Quantum Max Cut on a graph with 5 vertices and 9 edges, with weights

On 5 qubits, hᵢⱼ = (1 − SWAPᵢⱼ)/2 projects on a singlet. Bound the top eigenvalue λ of Σ w hᵢⱼ over the 9 edges:
w = 3 on 1–2, 1–4, 1–5, 2–3, 3–4, 3–5
w = 1 on 2–4, 2–5, 4–5

Bounds are rounded outwards (lower ones down, upper ones up). Percentages come from the printed bounds, and the share of λ that the matching achieves is rounded down.

Any state's score bounds λ from below. A maximum cut, {1,3} | {2,4,5}, misses 2–4, 2–5, 4–5, and scores 18/2 as a product state. Singlets on the matching 1–5, 2–3 leave 1/4 on the other edges, and score 6 + 15/4 = 9.75.

From above, a star of d edges has Σh ≤ (d+1)/2, so the positive parts of 2⟨h⟩ − 1 form a fractional matching. Its dual, yᵢ + yⱼ ≥ w with y = 5/2 on {1,3} and 1/2 on {2,4,5}, gives λ ≤ (21 + 6.5)/2 = 13.75.

Squares of Hermitian operators are nonnegative, and expand by h² = h and {hᵢⱼ, hᵢₖ} = (hᵢⱼ + hᵢₖ − hⱼₖ)/2. Images are under the 12 symmetries generated by (4 5), (2 4) and (1 3).
  (2 − (h₁₂ + h₁₄ + h₁₅))² = 4 − 2(h₁₂ + h₁₄ + h₁₅) − 0.5(h₂₄ + h₂₅ + h₄₅), weight 3, 2 images
The weighted sum is ≥ 0, with constant 2×3×4 = 24. Each coefficient of −h should reach 2w:
  1–2, 1–4, 1–5, 2–3, 3–4, 3–5: 3×2 = 6
  2–4, 2–5, 4–5: 2×3×0.5 = 3
So λ ≤ 24/2 = 12.

An eigenstate of total spin 1/2 attains this, so λ = 12 exactly, and the stars are 15% off. At level k of a hierarchy, a semidefinite program finds the best sum of squares of degree-k polynomials in Paulis or swaps:
  Pauli level 1 (3 moments): λ ≤ 16.5001, 38% off
  swap level 1 (6 moments): λ ≤ 12.00001, <0.001% off

Total spin 5/2 scores 0. For each lower total spin S, the top eigenvalue, and its bound from swap level 1 with ⟨hS²⟩ = S(S+1)⟨h⟩ imposed:
  S = 3/2, irrep [4,1], dimension 5 − 1 = 4: 7.5; bound 7.501
  S = 1/2, irrep [3,2], dimension 10 − 5 = 5: 12; bound 12.001
Only S = 1/2 has a bound reaching λ.

By the printed squares alone, the matching achieves 9.75/12 ≥ 81.2% of λ.